Ground-state conditions on ⟨Z⟩ for the mixed-field Ising antiferromagnet on the J₁–J₂ kagome lattice, J = (1, 0.3), g = 1.2, h = 2.5

Spins 1/2 with Pauli matrices X, Y, Z sit on the infinite J₁–J₂ kagome lattice. Its 2D cell has three sites (A1 to A3), and A2(1,−1) is A2 shifted by (1,−1) cells. Each cell's twelve bonds form two symmetry classes:
class 1, J₁ = 1: A1–A2, A1–A2(1,−1), A1–A3, A1–A3(0,−1), A2–A3, A2–A3(−1,0) (first neighbours, making a connected net)
class 2, J₂ = 0.3: A1–A2(1,0), A1–A2(0,−1), A1–A3(−1,0), A1–A3(1,−1), A2–A3(0,−1), A2–A3(−1,1) (second neighbours, making separate nets)
H = Σ J ZᵢZⱼ − h Σ Xᵢ − g Σ Zᵢ counts each bond once, with g = 1.2 and h = 2.5. Bound m, the mean of ⟨Z⟩ over the sites, from both sides, for every periodic state that has the least energy per site, e.

Bounds and ranges are rounded outwards (lower ends down, upper ends up). Widths and percentages come from the printed numbers.

Let z₁, z₂ be the means of ⟨ZZ⟩ over each class, x that of ⟨X⟩ over the sites and m that of ⟨Z⟩ over the sites. Then e = 2z₁ + 0.6 z₂ − 2.5 x − 1.2 m. A ground state is stationary, ⟨[H, O]⟩ = 0 for any local O. It is also stable, ⟨P†[H, P]⟩ ≥ 0, as no local operator P can lower its energy (Bratteli–Kishimoto–Robinson). Both conditions are linear in the state, so they survive averaging over symmetries.

Call A1 site 0 and its neighbours A2, A3, A3(0,−1), A2(1,−1), A2(1,0), A2(0,−1), A3(−1,0), A3(1,−1) sites 1 to 8. Then
  [H, Z₀]/2i = 2.5 Y₀
  [H, Y₀]/2i = 1.2 X₀ − 2.5 Z₀ − X₀Z₁ − X₀Z₂ − X₀Z₃ − X₀Z₄ − 0.3 X₀Z₅ − 0.3 X₀Z₆ − 0.3 X₀Z₇ − 0.3 X₀Z₈
For P = aZ₀ + ibY₀, stability reads a²(2.5 x) + 2ab(2.5) + b²(1.2 m + 2.5 x − 4z₁ − 1.2 z₂) ≥ 0 for all real a and b. In particular a = ±b gives 5x + 1.2 m − 4z₁ − 1.2 z₂ + 5 ≥ 0 and 5x + 1.2 m − 4z₁ − 1.2 z₂ − 5 ≥ 0.
Stationarity of Y₀Z₁, with equivalent strings merged, is
  −x + 1.2 ⟨X₀Z₁⟩ + 2.5 ⟨Y₀Y₁⟩ − 2.5 z₁ − ⟨X₀Z₁Z₂⟩ − ⟨X₀Z₁Z₃⟩ − ⟨X₀Z₁Z₄⟩ − 0.3 ⟨X₀Z₁Z₅⟩ − 0.3 ⟨X₀Z₁Z₆⟩ − 0.3 ⟨X₀Z₁Z₇⟩ − 0.3 ⟨X₀Z₁Z₈⟩ = 0.

Any state bounds e from above. These repeat a unit along the given cell vectors, perhaps with commuting or disjoint gates on top, so that interval arithmetic can evaluate them on the infinite lattice.
optimized unit | repeated by | e ≤
three unentangled spins | (1,0) (0,1) | −2.5938
three spins with 12 commuting gates exp(−iθSᶻSᶻ), one a bond, in local axes | (1,0) (0,1) | −2.7416
one 15-site cluster | (2,−3) (1,1) | −2.7124
two 12-site clusters joined by four 4-site gates | (2,0) (2,−4) | −2.7477

The matrix ⟨P†Q⟩ over any list of operators is positive semidefinite in every state. A ground state averaged over symmetries keeps its energy, so entries can be equated under translations and 12 point operations, and many vanish or coincide by spin symmetries and time reversal. Optimizing over the remaining entries, or moments, is a semidefinite program, whose dual certificate is verified in interval arithmetic. The list is centred on A1, with 1 included, and reach is the sum of an operator's sites' distances from the centre, in bonds. This positivity uses X, Y, Z to reach 2 (93); H's own bond strings to reach 2 (18); other Pauli strings on bonds to reach 1 (64). Stability uses X, Y, Z to reach 1 (27); bond strings to reach 1 (72). The equations come from those short products O of two listed operators whose commutator needs no new moment. Each row minimizes and maximizes m, and also e where no trial energy is assumed.
row | constraints | moments | equations | m | width, of the possible 2 | e | seconds for m
1 | positivity, and e at most the unentangled state's | 666 | 0 | −0.055 to 0.337 | 20% | ≥ −2.7567 | 1
2 | positivity, and e at most the best trial state's | 666 | 0 | 0.095 to 0.187 | 4.6% | ≥ −2.7567 | 1
3 | positivity and stationarity, with no trial state | 666 | 21 | −0.922 to 0.711 | 82% | −2.7566 to 4.2869 | 1
4 | row 3, and stability for P on one site | 666 | 21 | 0.113 to 0.163 | 2.5% | −2.7566 to −2.5994 | 1
5 | row 3, and stability for sums of one-site operators | 666 | 21 | 0.131 to 0.149 | 0.90% | −2.7566 to −2.7071 | 1
6 | row 5, with bond strings in those sums | 1317 | 96 | 0.137 to 0.144 | 0.35% | −2.7564 to −2.7424 | 4
7 | row 6 without stationarity | 1317 | 0 | 0.130 to 0.147 | 0.85% | −2.7567 to −2.7377 | 4
8 | row 6, and e at most the best trial state's | 1317 | 96 | 0.137 to 0.144 | 0.35% | ≥ −2.7564 | 4
9 | row 8 with longer lists | 2874 | 116 | 0.139 to 0.144 | 0.25% | ≥ −2.7553 | 37

Row 9 takes X, Y, Z to reach 3 (201); H's own bond strings to reach 3 (54); other Pauli strings on bonds to reach 2 (144) for positivity. The trial energy alone (row 2) leaves a window of 0.092, stability and stationarity alone (row 6) leave 0.007, and together (row 8) they leave 0.007. With no wavefunction at all, the conditions prove e ≤ −2.7424, which beats the unentangled state but not the best one.

The rows' certificates aren't printed. Row 9 gives the best lower bound on e, and a trial state the best upper one. So −2.7553 ≤ e ≤ −2.7477, which is 0.1539 to 0.1615 below the unentangled state's −2.5938. Diagonalizing 12 sites with periods (2,0) (0,2) gives an uncertified −2.7644, which the lower bound rules out for the infinite lattice.
The result is 0.139 ≤ m ≤ 0.144, from row 9. The unentangled state has 0.152, which is ruled out, and the best trial state has 0.142. Row 8 also bounds other symmetry-averaged means:
mean | proved range
z₁ | −0.128 to −0.108
z₂ | −0.041 to −0.002
x | 0.920 to 0.942
ZZ on A1–A1(1,0) (2 steps apart) | 0.030 to 0.116
ZZ on A1–A1(0,1) (2 steps apart) | 0.051 to 0.123
ZZ on A1–A1(1,−2) (3 steps apart) | −0.070 to 0.150

At other fields, row 6 needs no trial state to give:
h | m | e | width of e's range, relative to its lower end
1 | 0.099 to 0.229 | −1.5606 to −1.3308 | 15%
1.5 | 0.124 to 0.181 | −1.8845 to −1.7991 | 4.5%
2 | 0.137 to 0.156 | −2.2987 to −2.2683 | 1.3%
3 | 0.133 to 0.137 | −3.2277 to −3.2201 | 0.24%
3.5 | 0.127 to 0.130 | −3.7058 to −3.7012 | 0.12%
4.5 | 0.117 to 0.118 | −4.6740 to −4.6719 | 0.045%